Quantum bond vibrations in a C₁₄H₁₂ skeleton with one five-membered ring and one six-membered ring

In a Su–Schrieffer–Heeger model without Coulomb terms, 14 π electrons in all, each of spin ½, move on 14 carbon atoms, bonded along 1–2–3–4–5–6–7–8–9–10–11–12–13–14–9, 6–10. The one-electron matrix h has −t on each of the 15 bonds, and each t is the coordinate of its own untruncated oscillator, with the potential (t − 1)²/κ and the quantum ω. In units of an unstrained bond's hopping, κ = 0.4 and ω = 0.1. Enclose the ground energy E, counted from the free oscillators' zero-point energy.

Bounds are rounded outwards (lower ones down, upper ones up), and both terms of a bond's energy are rounded so as to lower it. The tables' gaps come from the printed numbers.

At t = 1, det(x + h) = (x − 1)(x + 1)(x¹² − 14x¹⁰ + 72x⁸ − 2x⁷ − 169x⁶ + 12x⁵ + 179x⁴ − 22x³ − 69x² + 12x + 4). The occupied Hückel levels are −2.395, −1.818, −1.572, −1.291, −1.000, −0.718, −0.427, which give −18.442. A Lewis structure that doubles 1–2, 3–4, 5–6, 7–8, 9–14, 10–11, 12–13, at t = 1.4, gives E ≤ −7·2.4 = −16.8.

At any geometry the electrons' energy is at least −tr|X|, with X = h − μ, and tr|X| ≤ tr(A + XA⁻¹X)/2 for every matrix A > 0. That is quadratic in the t's, so H lies above a set of softened harmonic oscillators. For μ = 0 and a diagonal A, each atom adds −A/2. A bond gains −ct², with c the mean of 1/A on its two atoms, and its ground energy is −c/(1 − κc) + (ω/2)(√(1 − κc) − 1).
A = 1.9, as in McClelland's bound, gives E ≥ −14·0.95 − 15(0.6667 + 0.0056) = −23.3845. Better, take A = 1.4 on the one atom with one bond, 1.8 on the ten atoms with two bonds and 2.2 on the three atoms with three bonds:
one bond of type 1–2: c = 40/63, 1 − κc = 47/63, energy −0.8511 − 0.0069
seven bonds of type 2–2: c = 5/9, 1 − κc = 7/9, energy −0.7143 − 0.006
five bonds of type 2–3: c = 50/99, 1 − κc = 79/99, energy −0.633 − 0.0054
two bonds of type 3–3: c = 5/11, 1 − κc = 9/11, energy −0.5556 − 0.0048
So E ≥ −(1·1.4 + 10·1.8 + 3·2.2)/2 − 1·0.858 − 7·0.7203 − 5·0.6384 − 2·0.5604 = −23.2129.

From above, relaxing the bonds to t = 1 + κp, with p the bond order, moves the levels to −2.94, −2.28, −1.98, −1.61, −1.27, −0.93, −0.59, at an elastic cost of 2.381. From the unrounded levels, that determinant gives E ≤ −20.803, and mixing in states with one phonon and one electron–hole pair gives E ≤ −20.835 (40 ms). The unrounded levels' HOMO–LUMO gap goes from 0.604 to 0.873. The tables give upper minus lower bound relative to the upper bound's gain over Hückel, here 2.393. The choice A = |X|, with μ at the Fermi level, makes the inequality exact at one geometry. At the relaxed one its diagonal is 1.21, 1.73, 1.56, 1.65, 1.56, 1.88, 1.60, 1.57, 1.93, 1.90, 1.64, 1.66, 1.67, 1.63. The first two rows are worked above, and each later bound is a separate certificate with a full matrix A.
A | E ≥ | gap
a number | −23.3845 | 107%
by number of bonds | −23.2129 | 99%
|X| with every t ≈ 1.25 | −21.008 | 7.2%
|X| at the relaxed geometry | −20.945 | 4.6%
optimized (0.1 s) | −20.942 | 4.5%

At the relaxed geometry the comparison potential touches the true one and is convex, so for classical nuclei that geometry is the global minimum (to 10⁻⁶ in energy). The optimized A leaves frequencies of 0.70, 0.73, 0.74, 0.78, 0.78, 0.80, 0.81, 0.84, 0.84, 0.85, 0.87, 0.88, 0.88, 0.89, 0.90 times ω. Against the determinant it loses 0.139, 1.4% of that in the potential's minimum and 98.6% in zero-point energy, while the phonon admixture gains 0.032. Uncertified:
bonds | Hückel p | relaxed t | mean t in the lower bound
1–2 | 0.85 | 1.35 | 1.35
2–3 | 0.51 | 1.18 | 1.18
3–4 | 0.72 | 1.31 | 1.30
4–5 | 0.58 | 1.21 | 1.22
5–6 | 0.65 | 1.28 | 1.27
6–7 | 0.50 | 1.18 | 1.18
6–10 | 0.42 | 1.16 | 1.16
7–8 | 0.77 | 1.32 | 1.32
8–9 | 0.47 | 1.17 | 1.18
9–10 | 0.54 | 1.22 | 1.22
9–14 | 0.59 | 1.24 | 1.24
10–11 | 0.61 | 1.25 | 1.24
11–12 | 0.68 | 1.27 | 1.27
12–13 | 0.64 | 1.25 | 1.25
13–14 | 0.69 | 1.27 | 1.27

one change | range of relaxed t | E ≥, relaxed A | E ≥, optimized A | E ≤ | gap
ω = 0.03 | as above | −20.846 | −20.846 | −20.813 | 1.4%
ω = 0.3 | as above | −21.226 | −21.208 | −20.889 | 13%
ω = 0.5 | as above | −21.508 | −21.462 | −20.935 | 21%
ω = 1 | as above | −22.211 | −22.059 | −21.026 | 40%
κ = 0.1 | 1.04 to 1.09 | −19.069 | −19.069 | −19.038 | 5.2%
κ = 0.2 | 1.08 to 1.17 | −19.695 | −19.694 | −19.636 | 4.9%
κ = 0.3 | 1.12 to 1.26 | −20.320 | −20.318 | −20.235 | 4.6%
κ = 1.2 | 1.39 to 2.12 | −25.963 | −25.957 | −25.714 | 3.3%
κ = 1.5 | 1.46 to 2.42 | −27.865 | −27.859 | −27.582 | 3.0%